Temple's inequality by Wick ordering in two dimensions

(a) A particle in two dimensions has H = −∇² + V with V = 2x⁴ + x²y²/5 + y⁴ + xy/2 + y² (ħ²/2m = 1). E₀ is its lowest energy. Enclose E₀ from the mean and variance of H in a Gaussian.
(b) As in (a), with V = 2x⁴ + x²y²/5 + y⁴ + 2xy + y².

Bounds are rounded outwards (lower ones down, upper ones up), and energy variances are rounded up. Gaps and percentages come from the rounded numbers as printed.

(a) The ground state is unchanged by every reversal of coordinates that keeps V; let E₁ be the next such level. With V₀ = 4x² + 4y²,
  V − V₀ = 2(x² − 1)² + (y² − 3/2)² + (1/5)(xy + 5/4)² − 73/16
V₀'s first such excited state is the one that grows as x² times its Gaussian, at 2 + 2 + 4 + 4 = 12, so E₁ ≥ 12 − 73/16 > 37/5 = ρ. If E₁ ≥ ρ, then (H − E₀)(H − ρ) ≥ 0, so a state of mean energy η < ρ and variance σ² gives Temple's bounds η − σ²/(ρ − η) ≤ E₀ ≤ η.

If a Gaussian φ² gives x the variance α, the Wick powers :x²: = x² − α, :x³: = x³ − 3αx and :x⁴: = x⁴ − 6αx² + 3α² are orthogonal, with ⟨(:xⁿ:)²⟩ = n!αⁿ. Mixed powers are their products. In them, the constant term of Hφ/φ is η and the rest gives σ².

Take φ = e^(−x² − y²), with variances (1/4, 1/4). Then
  Hφ/φ = 2x⁴ + x²y²/5 + y⁴ − 4x² + xy/2 − 3y² + 4
    = 2:x⁴: + (1/5):x²y²: + :y⁴: − (19/20):x²: + (1/2):xy: − (29/20):y²: + 113/40
  σ² = 2²(3/32) + (1/5)²(1/64) + (3/32) + (19/20)²(1/8) + (1/2)²(1/16) + (29/20)²(1/8) ≤ 0.861
with 44% of that from :x⁴:. So η = 113/40 and E₀ ≥ 113/40 − 0.861/(37/5 − 113/40) = 32169/12200 > 2.636.

So 2.636 ≤ E₀ ≤ 2.825, a gap of 6.9% of the zero-point energy (2.74). Numerically (uncertified) E₀ ≈ 2.7425. On the same scale the lower bound misses it by 3.9%, and the upper by 3.0%.

(b) With V₀ = 9x²/4 + 9y²/4,
  V − V₀ = 2(x² − y²/5 − 11/16)² + (23/25)(y² − 5/4)² + (xy + 1/2)² + (1/2)(x + y)² − 337/128
V₀'s first such excited state is the one that grows as x² times its Gaussian, at 3/2 + 3/2 + 3 + 3 = 9, so E₁ ≥ 9 − 337/128 > 63/10 = ρ.

Take φ = e^(−x² − y²), with variances (1/4, 1/4). Then
  Hφ/φ = 2x⁴ + x²y²/5 + y⁴ − 4x² + 2xy − 3y² + 4
    = 2:x⁴: + (1/5):x²y²: + :y⁴: − (19/20):x²: + 2:xy: − (29/20):y²: + 113/40
  σ² = 2²(3/32) + (1/5)²(1/64) + (3/32) + (19/20)²(1/8) + 2²(1/16) + (29/20)²(1/8) ≤ 1.1
with 34% of that from :x⁴:. So η = 113/40 and E₀ ≥ 113/40 − 1.1/(63/10 − 113/40) = 13947/5560 > 2.50.

So 2.50 ≤ E₀ ≤ 2.83, a gap of 12% of the zero-point energy (2.78). Numerically (uncertified) E₀ ≈ 2.694. On the same scale the lower bound misses it by 7.0%, and the upper by 4.9%.